Extended Bose–Hubbard model on the square bilayer at filling 1

Each site of the infinite square bilayer (one layer directly above the other) holds any number of bosons, n = b†b. A site has 4 in-plane bonds and 1 interlayer bond.
H = −Σ_in-plane K_ij − 2 Σ_interlayer K_ij + (1/3) Σ_in-plane n_i n_j + (2/3) Σ_interlayer n_i n_j + Σ u_i, with K_ij = b_i†b_j + h.c. and u = 3n(n − 1).
Bound e, the lowest energy per site at mean density ⟨n⟩ = 1.

Bounds and percentage ranges are rounded outwards (lower ends down, upper ends up). Gaps and other percentages come from the printed numbers.

Anderson's bound writes H as a sum of overlapping cluster Hamiltonians h, each at least its lowest level. Single bonds need no chemical potential here. Each h conserves N = Σ n, so small N can be diagonalized (levels at or near the minimum are rounded down, to certified floors). For the tail of large N, h is bounded by a sum of one-site floors, since ±K_ij ≤ n_i + n_j, and n_i n_j ≥ 0.
An in-plane bond has h = −K₁₂ + (1/3)n₁n₂ + (1/6)(u₁ + u₂). On |1, 1⟩, |2, 0⟩ (symmetrized) it is [1/3, −2; −2, 1]. For N = 0…4 the lowest levels are 0, −1, −1.361, −1.07, −0.124. For whole n the floor is 0.5n² − 1.5n ≥ n − 3 on each end, so h ≥ N − 6, which is at least −1 from N = 5 on.
An interlayer bond has 2 times the h of an in-plane bond.
So e ≥ 2 × (−1.361) + 1/2 × (−2.722) ≥ −4.083.

For the star of bonds around a site, let h be 0.6u − 0.46n at the centre, plus the mean of 0.26u + 0.28n − 2K + (2/3)n n_centre over its 4 in-plane neighbours, plus 0.14u + 0.09n − K + (1/3)n n_centre for its interlayer neighbour. For N = 0…9 the lowest levels are 0, −1.63, −2.396, −2.852, −3.121, −3.2465, −3.2474, −3.133, −2.909, −2.578, and none is below −2.145 from there to N = 18. For whole n the floor is 1.8n² − 5.26n ≥ 0.7n − 4.72 on the centre, 0.195n² − 0.625n ≥ 0.7n − 2.22 on each of 4 tips and 0.42n² − 1.33n ≥ 0.7n − 2.38 on one tip, so h ≥ 0.7N − 15.98, which is at least −2.68 from N = 19 on. The stars add up to H with u replaced by u − 0.09n, so e ≥ 0.09 − 3.2474 ≥ −3.158.

Trial states bound e from above. The best Gutzwiller product of one-site states that was found has probabilities P(0), P(1), … ≈ 0.262, 0.506, 0.202, 0.028, 0.002, <0.001, … with |⟨b⟩| = 0.96. From its unrounded amplitudes, on-site energy 1.771, neighbours' interaction 1 and hopping −5.532 give e ≤ −2.761. Products of clusters of 2 sites, holding all the interlayer bonds, give −2.822. Those of 4 sites, holding 1/4 of the in-plane bonds and all the interlayer bonds, give −2.840.

In the table, a cluster's bonds first have equal weights within a class, each with its share of its ends. Then each u, n, K_ij and n_i n_j gets its own weight. The chemical potential is optimized for every entry. Sectors up to the listed N are certified one by one, on symmetric states, which hold the lowest level by Perron–Frobenius. Gaps from the reweighted bounds to −2.840 are relative to T = 5.53, the size of the hopping energy in the cluster product.
clusters | sites | N ≤ | states in the largest sector | e ≥ (equal) | e ≥ (reweighted) | gap | seconds
bonds | 2, 2 | 24 | 13 | −4.083 | −4.083 | 22% | 0.1
4-rings | 4, 4 | 10 | 76 | −3.413 | −3.407 | 10% | 0.1
stars | 6 | 18 | 2638 | −3.169 | −3.158 | 5.8% | 0.9

Once averaged over the lattice's symmetries, a state has the same ⟨n⟩, ⟨u⟩ and ⟨K⟩ throughout each class, and reweighting exploits that. The optimum of the equally weighted stars has these uncertified averages:
part | averages | its best share of the class's u or K
α: 1 site of degree 5 | ⟨n⟩ = 1.00, ⟨u⟩ = 1.71 | 0.60
β: 4 sites of degree 1 | ⟨n⟩ = 1.00, ⟨u⟩ = 1.48 | 0.26
γ: 1 site of degree 1 | ⟨n⟩ = 1.01, ⟨u⟩ = 1.59 | 0.14
4 in-plane bonds α–β | ⟨K⟩ = 1.86 | 1.00
1 interlayer bond α–γ | ⟨K⟩ = 1.93 | 1.00
After reweighting, ⟨u⟩ = 1.62 on sites, ⟨K⟩ = 1.87 on in-plane bonds and ⟨K⟩ = 1.92 on interlayer bonds. Leaving the weights of n or of u unoptimized gives −3.161 or −3.169. With all weights free, also making equivalent sites agree on every P(n) up to n = 4 adds nothing visible. At the reweighted optimum (−3.158) the 6-site cluster has N = 6, and P(n) ≈ 0.247, 0.529, 0.202, 0.021, 0.001, <0.001, … on a site of degree 5, against 0.258, 0.512, 0.202, 0.026, 0.002, <0.001, … in the cluster product. Thus −3.158 ≤ e ≤ −2.840, and the Gutzwiller bound is too high by 1.4% to 7.2% of T.

With the hopping scaled by s, using reweighted stars:
s | e ≥ | Gutzwiller e ≤ | its largest |⟨b⟩|
1/4 | 0.662 | 0.876 | 0.67
1/2 | −0.437 | −0.133 | 0.89
3/4 | −1.762 | −1.403 | 0.94
5/4 | −4.587 | −4.161 | 0.97
3/2 | −6.035 | −5.586 | 0.98
2 | −8.963 | −8.481 | 0.99
As e is concave in s, the true hopping energy at s = 1 is at least (−8.963 + 2.84)/1 = −6.123 and at most (−2.84 + 0.437)/0.5 = −4.806.